Bazley's bounds for two particles on a 3-sphere, with Rydberg-dressed repulsion

Two spin-½ fermions on the surface of a 3-sphere in ℝ⁴ have H = −½(∇₁² + ∇₂²) + V, with V = 10/(1 + r⁶) along the chord r, for unit radius. E is the lowest level of symmetry ³Pᵉ, whose states are functions of r times x₁y₂ − x₂y₁.

Bounds are rounded outwards (lower ones down, upper ones up). Gaps come from the printed numbers.

Write the state as f(r) times the free state with orbital momenta 1 and 1. On f, H = 3 + K + V, and means ⟨…⟩ have the weight r⁴(4 − r²)^(3/2) on [0, 2]. Here Krᵏ = ¼k(k + 8) rᵏ − k(k + 3) rᵏ⁻², so Kr² = −10 + 5r². ⟨Krᵏ⟩ = 0 gives ⟨r²⟩ = 2, ⟨r⁴⟩ = 14/3, ⟨r⁶⟩ = 12, ⟨r⁸⟩ = 33 and ⟨r¹⁰⟩ = 286/3.

K has eigenfunctions f₀ = 1 and f₁ = 1 − (1/2)r², at 0 and 5, and ⟨f₁²⟩ = ⟨1 − r² + (1/4)r⁴⟩ = 1 − 2 + 7/6 = 1/6. If P projects on the first n, Schwarz's inequality gives Bazley's V ≥ P(PV⁻¹P)⁻¹P. K plus this smaller operator is an n × n matrix with all other levels untouched, so its levels are lower bounds. V⁻¹ = (1 + r⁶)/10 needs
⟨f₀|1 + r⁶|f₀⟩ = ⟨1 + r⁶⟩ = 1 + 12 = 13
⟨f₀|1 + r⁶|f₁⟩ = ⟨1 − (1/2)r² + r⁶ − (1/2)r⁸⟩ = 1 − 1 + 12 − 33/2 = −9/2
⟨f₁|1 + r⁶|f₁⟩ = ⟨1 − r² + (1/4)r⁴ + r⁶ − r⁸ + (1/4)r¹⁰⟩ = 3.
Normalized, V⁻¹ ≈ [[1.300, −1.102], [−1.102, 1.800]], which is inverted before rounding.
n = 1 gives the level 10/13 ≈ 0.769 < 5, so E − 3 ≥ 0.769.
For n = 2, inverting and adding K gives [[1.600, 0.980], [0.980, 6.156]], with lowest eigenvalue 3.878 − √(2.278² + 0.980²) ≈ 1.398 < 12, so E − 3 ≥ 1.398.

Rayleigh–Ritz in the same functions gives upper bounds. Here are the bounds on E − 3, with gaps relative to V's shift of this level, about 1.51.
n | lower | upper | gap
1 | 0.769 | 2.111 | 89%
2 | 1.398 | 1.518 | 7.9%
4 | 1.5003 | 1.5090 | 0.58%
8 | 1.50791 | 1.50802 | 0.0073%
16 | 1.508012641 | 1.508012656 | 9.9×10⁻⁷%
32 | 1.50801265551 | 1.50801265552 | 6.6×10⁻¹⁰%
Altogether 4.50801265551 ≤ E ≤ 4.50801265552.